Weighted cluster bounds for the Hubbard model on the star lattice at n = 7/6

Spin-½ electrons move on an infinite two-dimensional lattice with sites A, B, C, D, E and F in each cell. Each cell's bonds, with the far end's cell offset in brackets, are of two types:
  α (in triangles): A–B, A–C, B–C, D–E, D–F, E–F
  β (between triangles): A–D, E–B(1,0), F–C(0,1)
Each site has three bonds.

  H = −Σ_bonds t T_ij + Σ_sites U d_i,

with T_ij = Σ_σ (c†_iσ c_jσ + h.c.), n_i = n_i↑ + n_i↓ and d_i = n_i↑ n_i↓. Here t = 1 and U = 8. There are n = 7/6 electrons per site, or 7 per cell, and e is the ground-state energy per site. How well do clusters of 2 to 8 sites, and stars, bound e from below?

Bounds are rounded outwards (lower ones down, upper ones up), and levels are rounded down unless marked “about”. Unless stated otherwise, gaps and percentages come from the printed numbers.

Single bonds. Sharing each site's terms equally among its bonds writes H − μ Σ n_i, with μ = 8.2, as a sum of two-site operators h.
  α, 6 per cell: h = −T_12 + (8/3)(d_1 + d_2) − (41/15)(n_1 + n_2). Its covalent and even ionic singlets form [[−82/15, −2], [−2, −2.8]]. With N = 0 to 4 electrons the lowest levels are 0, −56/15, −62/15 − (2/3)√13 ≥ −6.5371, −98/15 and −5.6.
  β, 3 per cell: the same h as α.
A cell has ⟨Σ n_i⟩ = 7, so e ≥ [6 × (−6.5371) + 3 × (−6.5371) + 8.2 × 7]/6 ≥ −0.2390.

Stars. Give each site its own terms, with μ = 6.5, and half of each of its bonds. Its neighbours then enter through a single orbital 2, with hopping ½√(Σt²).
  Σt² = 3 × 1², so h = −√0.75 T_12 + 8 d_1 − 6.5 n_1, with lowest levels 0, −3.25 − 0.25√181 ≥ −6.6135, −7.3442, −5.75 − 0.25√21 ≥ −6.8957 and −5 for N = 0 to 4.
So e ≥ [6 × (−7.3442) + 6.5 × 7]/6 ≥ 0.2391.

Upper bounds come from trial states. Uncorrelated sites, filled at random so as to minimize just the on-site terms, have energy 4/3. A Hartree–Fock state in a doubled cell (local spins up to 0.46, hardly any net spin, densities that differ by up to 0.34 on equivalent sites) gives e ≤ 0.7843. Separate strips holding 17/18 of the bonds, in matrix-product states of bond dimension 120, give e ≤ 0.6593. A gap is the distance from a lower bound to 0.6593, relative to the energy 4/3 − 0.6593 ≈ 0.6740 gained over the uncorrelated sites.

Anderson's clusters. Averaging a ground state over the lattice's symmetries keeps its energy and gives equivalent terms equal means. All sites are equivalent. So if a cluster operator h has the same total coefficient, for each type of term, as one cell of H − μ Σ n_i, then 6e − 7μ = ⟨h⟩, which is at least the lowest level λ of h over all sectors of particle number and Sᶻ. Each bound has its own best μ, and a cluster's means refer to a mixture of the lowest states of h with the right density. The table gives the lower bound on e when each total is shared equally, and when the shares are optimized. Sites are named by position, so B10 is site B of cell (1,0).
row | sites | shape | bonds | largest sector | equal weights | optimized | gap | seconds
(a) | A00 B00 D00 | path | 1α 1β | 9 | −0.0324 | 0.0455 | 91% | <0.1
(b) | A00 B00 C00 D00 | triangle, one dangling site | 3α 1β | 36 | 0.3707 | 0.4318 | 34% | 0.1
(c) | A00 D00 E00 F00 C01 | triangle, two dangling sites | 3α 2β | 100 | 0.4135 | 0.4658 | 29% | 0.2
(d) | A00 B00 C00 D00 E00 F00 | two triangles | 6α 1β | 400 | 0.3754 | 0.5044 | 23% | 0.4
(e) | A00 D00 E00 F00 C01 B10 | triangle, three dangling sites | 3α 3β | 400 | 0.4183 | 0.5120 | 22% | 0.3
(f) | A00 B00 C00 D00 E00 F00 C01 | two triangles, one dangling site | 6α 2β | 1225 | 0.4493 | 0.5199 | 21% | 2
(g) | A00 B00 C00 D00 E00 F00 C01 B10 | two triangles, two dangling sites | 6α 3β | 4900 | 0.4836 | 0.5447 | 17% | 5
With equal weights (d) loses to some smaller cluster. Optimized, (d) with 6 sites beats every equal-weight row. At equal size, optimized (e) beats (d) despite having fewer bonds.

Number the sites as listed, from 1. Row (a) has bonds α 12, β 13. Its optimized weights, at μ = 6.73, round to
  h = −6 T_12 − 3 T_13 + 25.33 d_1 + 16.86 d_2 + 5.81 d_3 − 21.73 n_1 − 14.81 n_2 − 3.84 n_3.
With 0, 1, 2, … electrons the lowest levels are about 0.00, −25.51, −42.61, −46.837, −46.835, −42.33, −32.76. The proved minimum gives e ≥ [−46.8374 + 6.73 × 7]/6 ≥ 0.0454. A separate certificate, not shown, has less rounded coefficients, and its own minimum over all particle numbers gives 0.0455.

Row (d) has bonds α 12 13 23 45 46 56, β 14. Its optimized weights, at μ = 6.77, round to
  h = −4.84(T_12 + T_13 + T_45 + T_46)/4 − 1.16(T_23 + T_56)/2 − 3 T_14 + 37.39(d_1 + d_4)/2 + 10.61(d_2 + d_3 + d_5 + d_6)/4 − 31.75(n_1 + n_4)/2 − 8.87(n_2 + n_3 + n_5 + n_6)/4.
The levels are about 0.00, −19.06, −33.96, −37.50, −40.84, −42.62, −44.331, −44.364, −44.29, −43.33, −42.38, −39.52, −33.24. The proved minimum gives e ≥ [−44.3640 + 6.77 × 7]/6 ≥ 0.5043. A separate certificate with less rounded coefficients gives 0.5044.

Row (e) has bonds α 23 24 34, β 12 36 45. Its optimized weights, at μ = 6.28, round to
  h = −6(T_23 + T_24 + T_34)/3 − 3(T_12 + T_36 + T_45)/3 + 6.73(d_1 + d_5 + d_6)/3 + 41.27(d_2 + d_3 + d_4)/3 − 4.98(n_1 + n_5 + n_6)/3 − 32.7(n_2 + n_3 + n_4)/3.
The levels are about 0.00, −14.98, −27.62, −34.69, −36.99, −38.93, −40.82, −40.888, −40.37, −39.18, −37.52, −32.44, −27.36. The proved minimum gives e ≥ [−40.8879 + 6.28 × 7]/6 ≥ 0.5120.

Row (g) has bonds α 12 13 23 45 46 56, β 14 58 67. In its certificate, at μ = 6.7, h is the sum over rows of the coefficient times the average of the operators.
operators | equal share | mean at equal shares (uncertified) | optimized coefficient, rounded
T_ij on α bonds, total −6:
  T_12, T_13 | 1/3 | 0.74 | −1.43
  T_23 | 1/6 | 0.41 | −0.37
  T_45, T_46 | 1/3 | 0.64 | −3.05
  T_56 | 1/6 | 0.55 | −1.15
T_ij on β bonds, total −3:
  T_14 | 1/3 | 0.90 | −1.78
  T_58, T_67 | 2/3 | 1.05 | −1.22
d_i, total 48:
  d_1 | 1/8 | 0.24 | 10.17
  d_2, d_3 | 1/4 | 0.21 | 3.47
  d_4 | 1/8 | 0.27 | 14.16
  d_5, d_6 | 1/4 | 0.20 | 16.9
  d_7, d_8 | 1/4 | 0.13 | 3.3
n_i, total −40.2:
  n_1 | 1/8 | 1.18 | −8.57
  n_2, n_3 | 1/4 | 1.20 | −2.92
  n_4 | 1/8 | 1.23 | −11.78
  n_5, n_6 | 1/4 | 1.15 | −13.91
  n_7, n_8 | 1/4 | 1.11 | −3.02
The levels are about 0.00, −13.35, −23.21, −30.97, −36.58, −38.68, −40.43, −42.07, −43.34, −43.634, −43.629, −43.42, −42.81, −42.08, −39.81, −37.02, −32.40. The proved minimum gives e ≥ [−43.6341 + 6.7 × 7]/6 ≥ 0.5443. A separate certificate with less rounded coefficients gives 0.5447. Equal weights let ⟨T_12⟩ exceed ⟨T_23⟩ by 0.33, and the optimum brings both to about 0.58.

Reweighting (g) gains 0.0611, or 35% of its gap at equal weights. By the unrounded bounds of separate runs, reweighting only d_i gives 16% of that gain, only n_i gives 12% and only T_ij gives 9%. Reweighting all but d_i gives 18%, all but n_i gives 26% and all but T_ij gives 52%.

The gap 0.1146 of (g) splits among the terms of H by the difference of their uncertified means:
term | coefficient per site | mean in the bound | in the best trial state | part of the gap
T_ij on α bonds | −1 | 0.5784 | 0.5375 | 0.0409
T_ij on β bonds | −0.5 | 0.9476 | 0.7251 | 0.1113
d_i | 8 | 0.1996 | 0.1949 | −0.0376

Result: 0.5447 ≤ e ≤ 0.6593, a gap of 17%. The lower bound comes from the separate certificate for row (g). The best mean-field energy found, 0.7843, is too high by 0.1250 to 0.2396.